Weighted clusters for the spin-1/2 XXZ model on the square lattice, Δ = 0.5

Spins 1/2 sit on the infinite square lattice. Its 2D cell has one site (A), and A(1,0) is A shifted by (1,0) cells. Each cell's two bonds are equivalent, with J = 1: A–A(1,0), A–A(0,1).
H = Σ J (SˣᵢSˣⱼ + SʸᵢSʸⱼ + Δ SᶻᵢSᶻⱼ) counts each bond once, with Δ = 0.5 and ħ = 1. Bound the ground-state energy per site, e.

Bounds are rounded outwards (lower ones down, upper ones up). Unless stated otherwise, gaps and percentages come from the printed numbers.

Let t be the mean of ⟨SˣSˣ + SʸSʸ⟩ over the bonds and z that of ⟨SᶻSᶻ⟩ over the bonds. Then e = 2t + z. One bond splits by its total Sᶻ, with levels −0.625, 0.375, 0.125. Term by term, e ≥ −2 × 0.625 = −1.2500.

Any state bounds e from above. These repeat a unit along the given cell vectors, perhaps with commuting or disjoint gates on top, so that interval arithmetic can evaluate them on the infinite lattice.
optimized unit | repeated by | e ≤
two unentangled spins | (1,1) (1,−1) | −0.5 + 10⁻⁶
two spins with 4 commuting gates exp(−iθSᶻSᶻ), one a bond, in local axes | (1,1) (1,−1) | −0.5840
one 16-site cluster | (4,0) (0,4) | −0.5717
one 16-site cluster joined by three 4-site gates | (4,0) (0,4) | −0.5945

For Anderson's cluster bound, spread one cell's total couplings, 2 for t and 1 for z, over the matching terms in a cluster, to make an operator W. Averaged over its symmetry copies, ⟨W⟩ = e in the ground state, so e ≥ λ for its lowest eigenvalue λ. The weights can be tuned, and other terms added with weights that cancel over equivalent places, since neither changes that average. These are six of 37 clusters tried with tuned weights, each the best trade-off of bound and simplicity in its size range, except V, picked as a weaker contrast:
I, A with its four neighbours: A, A(1,0), A(−1,0), A(0,1), A(0,−1)
II, A with its four neighbours and two further sites: A, A(−1,0), A(1,0), A(0,1), A(0,−1), A(−1,1), A(−1,−1)
III, A with its four neighbours and four further sites: A, A(1,0), A(−1,0), A(0,1), A(0,−1), A(1,1), A(1,−1), A(−1,1), A(−1,−1)
IV, A with its four neighbours and seven further sites: A, A(−1,0), A(1,0), A(0,1), A(0,−1), A(−1,1), A(−1,−1), A(−2,0), A(1,1), A(1,−1), A(0,2), A(0,−2)
V, a square with its eight neighbours: A, A(1,0), A(1,1), A(0,1), A(−1,0), A(0,−1), A(2,0), A(1,−1), A(−1,1), A(0,2), A(2,1), A(1,2)
VI, a square with its eight neighbours and two further sites: A, A(1,0), A(1,1), A(0,1), A(−1,0), A(1,2), A(−1,1), A(0,2), A(0,−1), A(2,1), A(2,0), A(1,−1), A(−1,−1), A(2,2)

The table has certified lower bounds on e, with the number of free weights in brackets. The gap is from a row's best bound to the best trial state's energy, relative to that energy's magnitude, 0.5945.
cluster | sites | bonds | equal weights | tuned weights | added pair terms | added four-site terms | gap | seconds
I | 5 | 4 | −0.6781 | none free | none free | none free | 14% | <0.1
II | 7 | 8 | −0.7071 | −0.6605 (8) | −0.6508 (18) | −0.6508 (115) | 9.5% | 0.5
III | 9 | 12 | −0.6803 | −0.6509 (2) | −0.6401 (6) | −0.6389 (38) | 7.5% | 1
IV | 12 | 15 | −0.6535 | −0.6286 (16) | −0.6209 (60) | not run | 4.4% | 6
V | 12 | 16 | −0.6871 | −0.6308 (4) | −0.6244 (10) | not run | 5.0% | 1
VI | 14 | 20 | −0.6605 | −0.6257 (8) | −0.6184 (40) | not run | 4.0% | 8
On VI, tuned weights close 53% of the gap from −0.6605 and added pair terms 11%.

Number the sites of IV from 1 to 12. Each row's terms share its weight evenly.
for | terms | equal weight | mean in a ground state of that W | tuned weight
t | 1–2 | 2/15 | −0.251 | 0.4
t | 1–3 | 2/15 | −0.271 | 0.18
t | 1–4, 1–5 | 4/15 | −0.254 | 0.91
t | 2–6, 2–7 | 4/15 | −0.287 | 0.07
t | 2–8 | 2/15 | −0.325 | 0.06
t | 3–9, 3–10 | 4/15 | −0.317 | −0.03
t | 4–6, 5–7 | 4/15 | −0.287 | 0.09
t | 4–9, 5–10 | 4/15 | −0.280 | 0.18
t | 4–11, 5–12 | 4/15 | −0.326 | 0.14
z | 1–2 | 1/15 | −0.050 | 0
z | 1–3 | 1/15 | −0.066 | 0.17
z | 1–4, 1–5 | 2/15 | −0.052 | −0.07
z | 2–6, 2–7 | 2/15 | −0.069 | 0.19
z | 2–8 | 1/15 | −0.091 | 0.07
z | 3–9, 3–10 | 2/15 | −0.099 | 0.11
z | 4–6, 5–7 | 2/15 | −0.069 | 0.23
z | 4–9, 5–10 | 2/15 | −0.069 | 0.12
z | 4–11, 5–12 | 2/15 | −0.092 | 0.18
Equal weights let t be −0.326 on 4–11 but −0.251 on the equivalent 1–2. Tuning gives these two terms the weights 0.070 and 0.40, and both means become −0.281 in a mixture of the tuned W's lowest states. For total Sᶻ = 0, 1, 2, 3, 4, W's lowest levels are −0.6286, −0.6284, −0.6263, −0.5730, −0.4489, and no other sector goes below the least of them. With these rounded weights, interval Cholesky factorization proves W ≥ −0.6286, so e ≥ −0.6286.

That optimum still tells apart operators that the lattice makes equivalent. Added terms equalize the sets (a), (b) and (c) in turn, each the best of up to four tried, using 13 of the 44 further free weights.
set | added terms | mean just before its turn | weight
(a) | SˣSˣ + SʸSʸ on 1–6, 1–7 | 0.224 | −0.01
(a) | SˣSˣ + SʸSʸ on 1–9, 1–10 | 0.215 | −0.11
(a) | SˣSˣ + SʸSʸ on 2–4, 2–5 | 0.222 | −0.1
(a) | SˣSˣ + SʸSʸ on 3–4, 3–5 | 0.227 | 0.02
(a) | SˣSˣ + SʸSʸ on 6–8, 7–8 | 0.242 | 0.08
(a) | SˣSˣ + SʸSʸ on 6–11, 7–12 | 0.236 | 0.08
(a) | SˣSˣ + SʸSʸ on 9–11, 10–12 | 0.249 | 0.04
(b) | Sᶻ₂Sᶻ₉, Sᶻ₂Sᶻ₁₀ | −0.007 | 0.04
(b) | Sᶻ₂Sᶻ₁₁, Sᶻ₂Sᶻ₁₂ | 0.0003 | 0.06
(b) | Sᶻ₃Sᶻ₆, Sᶻ₃Sᶻ₇ | −0.035 | −0.07
(b) | Sᶻ₃Sᶻ₁₁, Sᶻ₃Sᶻ₁₂ | −0.016 | −0.05
(b) | Sᶻ₅Sᶻ₆, Sᶻ₄Sᶻ₇ | −0.007 | 0
(b) | Sᶻ₄Sᶻ₈, Sᶻ₅Sᶻ₈ | −0.005 | 0.02
(b) | Sᶻ₄Sᶻ₁₀, Sᶻ₅Sᶻ₉ | −0.007 | 0
(c) | SˣSˣ + SʸSʸ on 3–8 | −0.278 | −0.03
(c) | SˣSˣ + SʸSʸ on 4–12, 5–11 | −0.226 | 0.03
The 18 earlier weights are now 0.34, 0.21, 0.68, 0.16, 0.18, −0.05, 0.17, 0.04, 0.27, 0.12, 0.08, 0.15, 0.24, −0.02, 0.06, 0.1, 0.28, −0.01. With this rounding, W ≥ −0.6242, so e ≥ −0.6242, a gain of 0.0044. With unrounded weights, the three steps bring 49.5%, 33.6% and 16.9% of the gain. The table's −0.6209 comes from a separate certificate, with all 60 free weights tuned to seven decimals.

The best lower bound is the table's entry for VI with added pair terms, whose certificate isn't printed. So −0.6184 ≤ e ≤ −0.5945, which is 0.0945 to 0.1184 below the unentangled state's −0.5. Quantum Monte Carlo on 900 sites at temperature 1/40 gives an uncertified −0.5985 ± 0.0002, 83% of the way from the lower bound to the upper.
uncertified mean | optimum of cluster VI | best trial state | difference × coefficient in e
t | −0.2770 | −0.2683 | 0.0174
z | −0.0644 | −0.0580 | 0.0064
The last column adds up to 0.0238, which differs from cluster VI's gap of 0.0239 owing to rounding.

Retuning cluster IV, without added terms, at other values of Δ gives these bounds, beside its uncertified means:
Δ | e ≥ | t | z
−0.1 | −0.5623 | −0.29 | −0.05
0.1 | −0.5818 | −0.29 | −0.05
0.3 | −0.6038 | −0.28 | −0.06
0.7 | −0.6572 | −0.27 | −0.08
0.9 | −0.6923 | −0.26 | −0.10
1.3 | −0.8037 | −0.18 | −0.17
Used as a trial state at another Δ, the original ground state has energy e + (2z)(Δ − 0.5), which can't be below that row's bound. Since e ≤ −0.5945, Δ = 0.9 gives z ≥ (−0.6923 + 0.5945)/0.8 ≥ −0.123 and Δ = −0.1 gives z ≤ (−0.5623 + 0.5945)/(−1.2) ≤ −0.026.